Ground state of a quantum graph with two independent loops and eight Dirichlet ends

The wires are AB, BC, BD, DE, DG, EF, FN, GH, HI, HJ, HK, JL, KL, KM, LN, AO, AO, EO, FO, GO, JO, LO, NO of length 1. On each, the Hamiltonian is −d²/dx². At an end marked O, ψ = 0. At the vertices A to N, ψ is continuous and its outgoing slopes add up to zero. Bound the lowest level λ₁.

Bounds are rounded outwards (lower ones down, upper ones up), and the tabulated energies are rounded up. Gaps come from the printed bounds.

The total length is 23, and cutting BC, HI or KM would isolate a part from O, so rearrangement onto an interval with one free end gives λ₁ ≥ π²/2116 ≥ 0.00466.

The torsion function w solves −w″ = 1. Its vertex values, named after the vertices, obey Σ(own − neighbour's)/ℓ = Σℓ/2, summed over a vertex's wires, of lengths ℓ:

6A − 2B = 3
−2A + 6B − 2C − 2D = 3
−2B + 2C = 1
−2B + 6D − 2E − 2G = 3
−2D + 6E − 2F = 3
−2E + 6F − 2N = 3
−2D + 6G − 2H = 3
−G + 4H − I − J − K = 2
−2H + 2I = 1
−2H + 6J − 2L = 3
−2H + 6K − 2L − 2M = 3
−J − K + 4L − N = 2
−2K + 2M = 1
−2F − 2L + 6N = 3

So (A, B, C, D, E, F, G, H, I, J, K, L, M, N) = (147, 312, 355, 305, 202, 172, 272, 382, 425, 255, 404, 254, 447, 185)/86.

wire | ℓ | w, with x from the first end | maximum | ∫w | ∫w²
AB | 1 | 147/86 + 104x/43 − x²/2 | 156/43 at B | 2.7519 | 7.881
BC | 1 | 156/43 + x − x²/2 | 4.128 at C | 3.9612 | 15.714
BD | 1 | 156/43 + 18x/43 − x²/2 | 3.716 at x = 18/43 | 3.6705 | 13.475
DE | 1 | 305/86 − 30x/43 − x²/2 | 3.547 at D | 3.0310 | 9.308
DG | 1 | 305/86 + 5x/43 − x²/2 | 3.553 at x = 5/43 | 3.4380 | 11.833
EF | 1 | 101/43 + 13x/86 − x²/2 | 2.360 at x = 13/86 | 2.2578 | 5.109
FN | 1 | 2 + 28x/43 − x²/2 | 2.212 at x = 28/43 | 2.1589 | 4.664
GH | 1 | 136/43 + 153x/86 − x²/2 | 191/43 at H | 3.8857 | 15.236
HI | 1 | 191/43 + x − x²/2 | 4.942 at I | 4.7752 | 22.825
HJ | 1 | 191/43 − 42x/43 − x²/2 | 191/43 at H | 3.7868 | 14.523
HK | 1 | 191/43 + 65x/86 − x²/2 | 4.727 at x = 65/86 | 4.6531 | 21.658
JL | 1 | 255/86 + 21x/43 − x²/2 | 3.084 at x = 21/43 | 3.0426 | 9.259
KL | 1 | 202/43 − 107x/86 − x²/2 | 202/43 at K | 3.9089 | 15.535
KM | 1 | 202/43 + x − x²/2 | 5.198 at M | 5.0310 | 25.333
LN | 1 | 127/43 − 13x/43 − x²/2 | 127/43 at L | 2.6357 | 7.002
AO | 1 | 147/86 − 52x/43 − x²/2 | 1.709 at A | 0.9380 | 1.125
AO | 1 | 147/86 − 52x/43 − x²/2 | 1.709 at A | 0.9380 | 1.125
EO | 1 | 101/43 − 159x/86 − x²/2 | 101/43 at E | 1.2578 | 2.043
FO | 1 | 2 − 3x/2 − x²/2 | 2 at F | 13/12 | 1.508
GO | 1 | 136/43 − 229x/86 − x²/2 | 136/43 at G | 1.6647 | 3.606
JO | 1 | 255/86 − 106x/43 − x²/2 | 2.965 at J | 1.5659 | 3.186
LO | 1 | 127/43 − 211x/86 − x²/2 | 127/43 at L | 1.5601 | 3.162
NO | 1 | 185/86 − 71x/43 − x²/2 | 2.151 at N | 1.1589 | 1.730

For a positive function, the least value of −w″/w is a lower bound (Barta), so λ₁ ≥ 1/max w ≥ 0.1923. As a trial state, w gives λ₁ ≤ ∫w/∫w² ≈ 63.155/216.84, at most 0.2913.

Grounding one more vertex (ψ = 0 there) gives a lowest level of at most λ₂. The new torsion function peaks at 5.122 for A, 4.950 for B, 5.070 for C, 4.662 for D, 4.947 for E, 4.942 for F, 4.105 for G, 3.578 for H, 3.916 for I, 3.904 for J, 3.824 for K, 3.911 for L, 3.971 for M and 4.605 for N. With H grounded it has A = 9025/5914, B = 9102/2957, C = 21161/5914, D = 15555/5914, E = 5724/2957, F = 4959/2957, G = 4071/2957, I = 1/2, J = 6129/5914, K = 5336/2957, L = 4758/2957, M = 13629/5914, N = 9435/5914 and peaks at C, so Barta gives λ₂ ≥ 0.279.

The energy of w is 63.155/216.84 ≈ 0.29125, and its variance is 23/216.84 − 0.29125² ≈ 0.02124. Temple's inequality needs λ₂ above that energy, so 0.279 is of no use with w. Each further step solves −v″ = w and replaces w by v. The table gives its energy and variance, and Temple's bound both with λ₂ ≥ 0.279 and with λ₂ ≥ 0.454, which an exact count of levels proves.

step | upper | variance | lower, with 0.279 | with 0.454 | smaller gap/upper | time so far
1 | 0.2913 | 0.02124 | no bound | 0.1607 | 45% | <1 ms
2 | 0.2782 | 0.000860 | no bound | 0.2733 | 1.8% | 3 ms
3 | 0.276271 | 0.00017659 | 0.21156 | 0.27527 | 0.36% | 6 ms
4 | 0.275717 | 5.6×10⁻⁵ | 0.25865 | 0.27540 | 0.11% | 9 ms

With the bound on λ₂ at 1.65 times the last energy, this converges slowly. On a wire of length ℓ, a solution of energy k² is fixed by its end values, which allows an exact count. The number of levels below k² is Σ⌊kℓ/π⌋ plus the number of negative Gaussian pivots of the vertex matrix with diagonal Σ cot kℓ and off-diagonals −1/sin kℓ.

Here every kℓ is below π, so only the pivots count.

k | pivots, A to N | count
0.5247 | 5.18, 4.41, 0.825, 3.29, 3.97, 4.18, 3.52, 5.78, 1.04, 4.03, 3.71, 4.15, 0.194, 0.016 | 0
0.5248 | 5.18, 4.41, 0.825, 3.29, 3.97, 4.18, 3.51, 5.78, 1.04, 4.03, 3.71, 4.15, 0.193, −0.00042 | 1

The count alone gives 0.27531 ≤ λ₁ ≤ 0.27542. The iteration's best lower bound is sharper, so in all 0.27540 ≤ λ₁ ≤ 0.27542.